Anticommutation bounds for Ising bonds with mixed axes in a field on a triangular orthobicupola

With Pauli matrices X, Y, Z on 12 sites, H is the sum of
XᵢXⱼ on i–j = 1–2, 1–10, 2–7, 3–4, 3–11, 4–8, 5–6, 5–12, 6–9
3ZᵢZⱼ on i–j = 1–6, 2–3, 4–5
YᵢYⱼ on i–j = 1–7, 2–10, 3–8, 4–11, 5–9, 6–12, 7–8, 7–9, 8–9, 10–11, 10–12, 11–12
−Zᵢ on every site
Bound its lowest eigenvalue E₀.

Bounds, including those on the stars' eigenvalues, are rounded outwards (lower ones down, upper ones up). Percentages come from the printed bounds.

The 36 terms alone give E₀ ≥ −33×1 − 3×3 = −42. If strings P anticommute in pairs, (Σ cP)² = Σ c². Split H into such groups, and add up their minima:
  X₁X₂ + 3Z₁Z₆ + Y₁Y₇ ≥ −√11
  X₁X₁₀ + Y₁₀Y₁₁ − Z₁₀ ≥ −√3
  X₂X₇ + Y₂Y₁₀ − Z₂ ≥ −√3
  X₃X₄ + Y₄Y₁₁ − Z₄ ≥ −√3
  X₃X₁₁ + 3Z₂Z₃ + Y₃Y₈ ≥ −√11
  X₄X₈ + Y₈Y₉ − Z₈ ≥ −√3
  X₅X₆ + 3Z₄Z₅ + Y₅Y₉ ≥ −√11
  X₅X₁₂ + Y₁₀Y₁₂ − Z₁₂ ≥ −√3
  X₆X₉ + Y₇Y₉ − Z₉ ≥ −√3
  Y₆Y₁₂ − Z₆ ≥ −√2
  Y₇Y₈ − Z₇ ≥ −√2
  Y₁₁Y₁₂ − Z₁₁ ≥ −√2
  −Z₁ ≥ −1
  −Z₃ ≥ −1
  −Z₅ ≥ −1
So E₀ ≥ −3×√11 − 6×√3 − 3×√2 − 3×1 ≥ −27.585.

Halving some terms between two groups does better:
  0.5X₁X₂ + 1.5Z₁Z₆ + 0.5Y₁Y₇ ≥ −√2.75
  0.5X₁X₂ + 0.5Y₂Y₁₀ − Z₂ ≥ −√1.5
  0.5X₁X₁₀ + 0.5Y₁Y₇ − Z₁ ≥ −√1.5
  0.5X₁X₁₀ + Y₁₀Y₁₁ − Z₁₀ ≥ −1.5
  0.5X₂X₇ + 1.5Z₂Z₃ + 0.5Y₂Y₁₀ ≥ −√2.75
  0.5X₂X₇ + Y₇Y₈ − Z₇ ≥ −1.5
  0.5X₃X₄ + 1.5Z₂Z₃ + 0.5Y₃Y₈ ≥ −√2.75
  0.5X₃X₄ + 0.5Y₄Y₁₁ − Z₄ ≥ −√1.5
  0.5X₃X₁₁ + 0.5Y₃Y₈ − Z₃ ≥ −√1.5
  0.5X₃X₁₁ + Y₁₁Y₁₂ − Z₁₁ ≥ −1.5
  0.5X₄X₈ + 1.5Z₄Z₅ + 0.5Y₄Y₁₁ ≥ −√2.75
  0.5X₄X₈ + Y₈Y₉ − Z₈ ≥ −1.5
  0.5X₅X₆ + 1.5Z₁Z₆ + 0.5Y₆Y₁₂ ≥ −√2.75
  0.5X₅X₆ + 0.5Y₅Y₉ − Z₅ ≥ −√1.5
  0.5X₅X₁₂ + 1.5Z₄Z₅ + 0.5Y₅Y₉ ≥ −√2.75
  0.5X₅X₁₂ + Y₁₀Y₁₂ − Z₁₂ ≥ −1.5
  0.5X₆X₉ + 0.5Y₆Y₁₂ − Z₆ ≥ −√1.5
  0.5X₆X₉ + Y₇Y₉ − Z₉ ≥ −1.5
So E₀ ≥ −6×√2.75 − 6×√1.5 − 6×1.5 ≥ −26.299.

Or split H into stars, each with the field on a site and half of each of its bonds. Their lowest eigenvalues are at least −2.739 for {1…6} and −1.871 for {7…12}, so E₀ ≥ −27.66.

From above, take a stabilizer state with Z₂ = Z₅ = Z₆ = Z₇ = Z₈ = Z₉ = Z₁₀ = Z₁₁ = Z₁₂ = +1 and Z₁Z₆ = Z₂Z₃ = Z₄Z₅ = −1. Then Z₁ = Z₁Z₆·Z₆ = −1 (frustrated), Z₃ = Z₂Z₃·Z₂ = −1 (frustrated) and Z₄ = Z₄Z₅·Z₅ = −1 (frustrated). The other 21 terms average 0, as each anticommutes with one of these (X₁X₂ with Z₂, X₁X₁₀ with Z₁₀, X₂X₇ with Z₂, X₃X₄ with Z₂Z₃, X₃X₁₁ with Z₁₁, X₄X₈ with Z₈, X₅X₆ with Z₅, X₅X₁₂ with Z₅, …). So E₀ ≤ −3×3 − 9×1 + 3×1 = −15.

A Lanczos vector on 4096 states certifies E₀ ≤ −18.03591. Relative to that upper bound, the groups are 46% off, the stars 53% and the stabilizer state 17%. A moment bound minimizes ⟨H⟩ requiring only ⟨O†O⟩ ≥ 0, for O in the span of 1 and:
  the 36 single Paulis (44 moments after symmetry): E₀ ≥ −27.034, 50% off
  the 36 terms, knowing only which anticommute (Lovász): E₀ ≥ −26.233, 45% off
  the terms, with their true products (103 moments): E₀ ≥ −20.434, 13% off
  + all strings on a site or bond (982 moments, 1 s): E₀ ≥ −18.595, 3.1% off
  + products of touching terms (1425 moments, 3 s): E₀ ≥ −18.336, 1.7% off

Uncertified means of each type of term:
term | Lovász | last relaxation | a ground state
XX | −0.343 | −0.350 | −0.302
ZZ | −0.872 | −0.738 | −0.781
YY | −0.506 | −0.308 | −0.271
Z | 0.768 | 0.404 | 0.419